Sums of squares for the gap of a 4-state chain with a matrix-product ground state

On an infinite chain with the states |0⟩, |1⟩, |2⟩, |3⟩, Ω has amplitudes ⋯A(s₁)A(s₂)⋯, where
A(0) = [[1,1], [1,−1]]
A(1) = [[1,1], [0,1]]
A(2) = [[1,1], [−1,1]]
A(3) = [[1,−1], [1,−1]]
In H = Σhᵢ, each h = 3P₁ + P₂ acts on 2 adjacent sites. The P's project on the spans of these vectors:
P₁: |33⟩
P₂: |03⟩ − |23⟩; |00⟩ − |03⟩ − |30⟩; |02⟩ + |03⟩ − |32⟩; |11⟩ − |12⟩ − |31⟩; |21⟩ − |22⟩ − |31⟩; |01⟩ + |03⟩ − |11⟩ − |13⟩; |01⟩ − |10⟩ + |13⟩ − |31⟩; |10⟩ − |11⟩ − |20⟩ + |21⟩; |10⟩ + |12⟩ − |20⟩ − |30⟩; |20⟩ − |21⟩ + |30⟩ − |31⟩; |20⟩ − |22⟩ + |30⟩ − |32⟩
Bound the bulk gap Δ.

All bounds are rounded outwards (lower ones down, upper ones up). The percentage width comes from the printed bounds, as does the percentage after “at least”, which is rounded down.

The entries of A(s₁)A(s₂) give the 2-site states that occur in Ω:
(1,1): 2|00⟩ + |01⟩ + 2|03⟩ + 2|10⟩ + |11⟩ + 2|13⟩ + 2|20⟩ + |21⟩ + 2|23⟩ + |31⟩ + 2|32⟩
(1,2): 2|01⟩ + 2|02⟩ − 2|03⟩ + 2|11⟩ + 2|12⟩ − 2|13⟩ + 2|21⟩ + 2|22⟩ − 2|23⟩ + 2|30⟩
(2,1): |01⟩ + 2|02⟩ + |10⟩ − |12⟩ + |13⟩ − |21⟩ − 2|22⟩ + |31⟩ + 2|32⟩
(2,2): 2|00⟩ − |10⟩ + |11⟩ + |12⟩ − |13⟩ − 2|20⟩ + 2|30⟩
They span 4 of 16 dimensions. Products of length 1 span all 2×2 matrices and 2 sites have exactly 4 zero-energy states. So on any longer stretch those differ only by their end indices, and Ω is the infinite chain's only one.

The transfer map E(X) = ΣA(s)XA(s)ᵀ is [[4,2,2,4], [1,0,−1,2], [1,−1,0,2], [3,−3,−3,4]] on X₁₁,X₁₂,X₂₁,X₂₂. From (x − 1)(x − 7)(x² + 4) = 0 its top eigenvalue is λ = 7, with left eigenvector L = [[18,−3], [−3,20]] and right R = [[4,1], [1,2]]. The next in modulus is 2.00e^(±0.50πi), so the correlation length is 0.798.

One site has density matrix [[212,109,64,98], [109,166,161,13], [64,161,236,−38], [98,13,−38,128]]/742. A single mode Σₓe^(ikx)(Oₓ − ⟨O⟩)Ω is orthogonal to Ω, so Δ is at most its energy f/S, where f and S are the Fourier sums over all x of ⟨O₀†HOₓ⟩ and of the connected Cₓ = ⟨O₀†Oₓ⟩. Cₓ and S come from unrounded values. The 9 best distinct bounds from the |s⟩⟨t|, with k the best multiple of π/2 or π/3 for each O:
O | ⟨O⟩ | C₀, C₁, C₂ | f | k | S | Δ ≤
|0⟩⟨0| | 2/7 | 10/49, 0, 0 | 0.2745 + 0.01534 cos k | π | 10/49 | 1.27
|0⟩⟨1| | 109/742 | 0.202, 0.0264, −0.00123 | 0.226 + 0.0122 cos k | 0 | 0.248 | 0.961
|0⟩⟨2| | 32/371 | 0.311, −0.0136, −0.00942 | 0.2813 − 0.03275 cos k | π/2 | 0.3310 | 0.850
|0⟩⟨3| | 7/53 | 0.155, −0.0290, 0.00709 | 0.192 − 0.0305 cos k | π | 0.223 | 0.998
|1⟩⟨3| | 13/742 | 0.172, 0.0268, 0.00475 | 0.2245 + 0.01183 cos k | 0 | 0.2336 | 1.02
|2⟩⟨0| | 32/371 | 0.278, −0.0136, −0.00942 | 0.289 − 0.0183 cos k | π/2 | 0.299 | 0.967
|2⟩⟨2| | 118/371 | 0.217, −0.00721, −0.00897 | 0.267 − 0.0125 cos k | π/2 | 614/2597 | 1.13
|2⟩⟨3| | −19/371 | 0.170, 0.0320, −0.000642 | 0.1850 + 0.01934 cos k | 0 | 0.2317 | 0.882
|3⟩⟨3| | 64/371 | 0.143, −0.0298, 0.00193 | 0.186 − 0.0339 cos k | π | 0.201 | 1.10
Optimizing a plane wave of one tensor B that replaces the A's on 1, 2, 3, 4 sites (12, 48, 192, 768 parameters, 5 s) gives Δ ≤ 0.1845, 0.1813, 0.1812, 0.1811 at k = π/2.

Lower bounds. Let εₘ be the least nonzero level of m consecutive terms with open ends. Terms more than 1 apart commute, so their products are ≥ 0, and ‖h‖ ≤ 3. Squaring the block and adding its translates, as Knabe did, then gives Δ ≥ (mεₘ − 3)/(m − 1), which no length below makes positive. More flexibly, a semidefinite program makes Σᵢⱼhᵢhⱼ/(m − |i − j|) − γΣhᵢ/m + Y⊗1 − 1⊗Y ≥ 0 on the block, where Y acts on the excited states of m − 1 terms, within each class of strings that they connect. Over all translates Y cancels and only distant products are missing, so H² ≥ γH and Δ ≥ γ.
m | largest matrix | εₘ ≥ | unknowns in Y | γ | seconds
2 | 63 | 0.1885 | 67 | 0.120 | 0.07
3 | 255 | 0.1893 | 1771 | 0.1771 | 5

What mattered at m = 3. Each version of that inequality is limited by a worst block state (uncertified), whose products at distance 0, 1, … add up to about the best γ, in units of its energy. With Y = 0 it has 23, 50, 27% of its energy on successive terms, whereas Y forces equal shares.
version | % of its energy in the leading parts of h | products by distance | γ
Y = 0 | P₂: 95, P₁: 5 | 1.095, −1.344, 0.014 | none
no products beyond distance 1 | P₂: 97, P₁: 3 | 1.050, −0.902 | 0.147
full | P₂: 97, P₁: 3 | 1.059, −0.894, 0.012 | 0.1771
The best trial state puts 3, 97% of its energy in P₁, P₂.

So 0.1771 ≤ Δ ≤ 0.1811, a width of 2.2% of the upper bound. The level ε₃ exceeds Δ by at least 4.5%. A ring of 7 sites has gap 0.186 (uncertified), but these bounds are for the infinite chain.